Ground state of 21 particles with the logarithmic repulsion −ln r on an open cylinder

21 identical classical particles lie on the cylinder ρ = 1, 0 ≤ z ≤ 4 (ρ is the distance from the z axis). Each of the 210 pairs adds v = −ln r, with r the straight-line distance. Enclose the lowest energy E₀ over all configurations.

Bounds, including the cost of any other n, are rounded outwards (lower ones down, upper ones up). Gaps come from the printed bounds.

The tangent in r² at r = 3.24 gives v ≥ −0.67558 − 0.04763r² (rounded outwards). All points lie in a ball of squared radius 5, so Σ_pairs r² ≤ 2205, and E₀ ≥ −246.9. A regular 21-gon at ρ = 1 has the distances 0.298, 0.59, 0.868, 1.127, 1.36, 1.564, 1.732, 1.862, 1.95, 1.994. Unrounded, they give v = 1.21, 0.528, 0.142, −0.119, −0.308, −0.447, −0.549, −0.622, −0.668, −0.690, so E₀ ≤ −31.

The best of 600 numerical descents (point group D3h), with its particles grouped by place on the meridian, and with distances and energies from the unrounded positions:
particles | ρ | z | azimuths φ (°) | nearest r | Σv within
9 | 1 | 0 | 0 40 80 120 160 200 240 280 320 | 0.683 | −9.887452
3 | 1 | 2 | 20 140 260 | 1.732 | −1.647918
9 | 1 | 4 | 0 40 80 120 160 200 240 280 320 | 0.683 | −9.887452
Pairs between rows add −23.797204 (1 with 2), −116.934473 (1 with 3), −23.797204 (2 with 3). The total, verified and rounded up, gives E₀ ≤ −185.9517.

Let K(x, x′) = Σ_m K_m(s, s′) cos m(φ − φ′), s being the place on the meridian. If each K_m is a positive semidefinite form in a few functions of s, then Σ_ij K, with i = j included, is a sum of squares. Subtracting it and sharing the one-body terms among the pairs gives E₀ ≥ 210 min [v − 2K(x, x′) + W(x) + W(x′)] with W = −K(x, x)/20. With functions adapted to the trial configuration above, a semidefinite program picks K at sampled positions, and the minimum is then bounded rigorously on small cells that cover all positions. Its dual, the relaxed optimum, is a pair distribution that no configuration need have. The table gives its (uncertified) particle count and mean z in zones cut midway between the rows above. Gaps are relative to 21a|v′(a)| = 21.0, with a = 0.683 the median nearest distance.
functions for m = 0, 1, … | relaxed optimum | lower bound | gap | seconds
4 3 1 | 10.43 at 0.12, 0.13 at 1.99, 10.44 at 3.88 | −201.0 | 72% | 4.3
6 5 3 1 | 9.83 at 0.02, 1.35 at 2.01, 9.82 at 3.98 | −190.91 | 24% | 4.8
8 7 6 5 3 | 9.36 at ≈0, 2.28 at 2, 9.36 at 4 | −186.792 | 4.0% | 5.4
11 9 9 8 7 6 4 | 9.23 at ≈0, 2.55 at 2, 9.22 at 4 | −186.067 | 0.55% | 7.2
13 12 11 11 10 9 7 6 3 | 9.19 at ≈0, 2.63 at 2, 9.18 at 4 | −185.9982 | 0.22% | 11

A harmonic costs nothing on a thin ring where its own sum vanishes. On the trial's first row of 9, the unrounded angles give Σ_ij cos m(φ − φ′) = 0, 0, 0.0005, 0, 0, 0.002, 0, 0 for m = 1 to 8. Of the best kernel's gap of 0.0465 (with shares from unrounded values), 86% is the trial's Σ_ij K, led by m = 0 (86%). Passing from sampled positions to whole cells loses 9%, and the rest is pairs above the minimum.

The number n of particles with 1 < z < 3 is 3 in the trial and 2.63 in the best kernel's relaxed optimum. Once n is fixed, pairs with two, one or no particles there can have separate minima. For n = 3 a new kernel gives 3 × (−0.8784479) + 54 × (−0.87411) + 153 × (−0.8896504) ≥ −185.9538. One more kernel is made for n = 0 to 2 together and one for n = 4 to 21 together (24 s in all), and each n takes the best bound from any kernel, the earlier ones included:
n | E, at least
0 | −185.1218
1 | −185.4354
2 | −185.9168
3 | −185.9538
4 | −185.2855
5 | −184.4152
6 to 21 | −183.5192
Every ground state thus has n = 3, and any other n costs at least 0.034 more. In all, −185.9538 ≤ E₀ ≤ −185.9517, a gap of 0.010% against the tangent's 290%.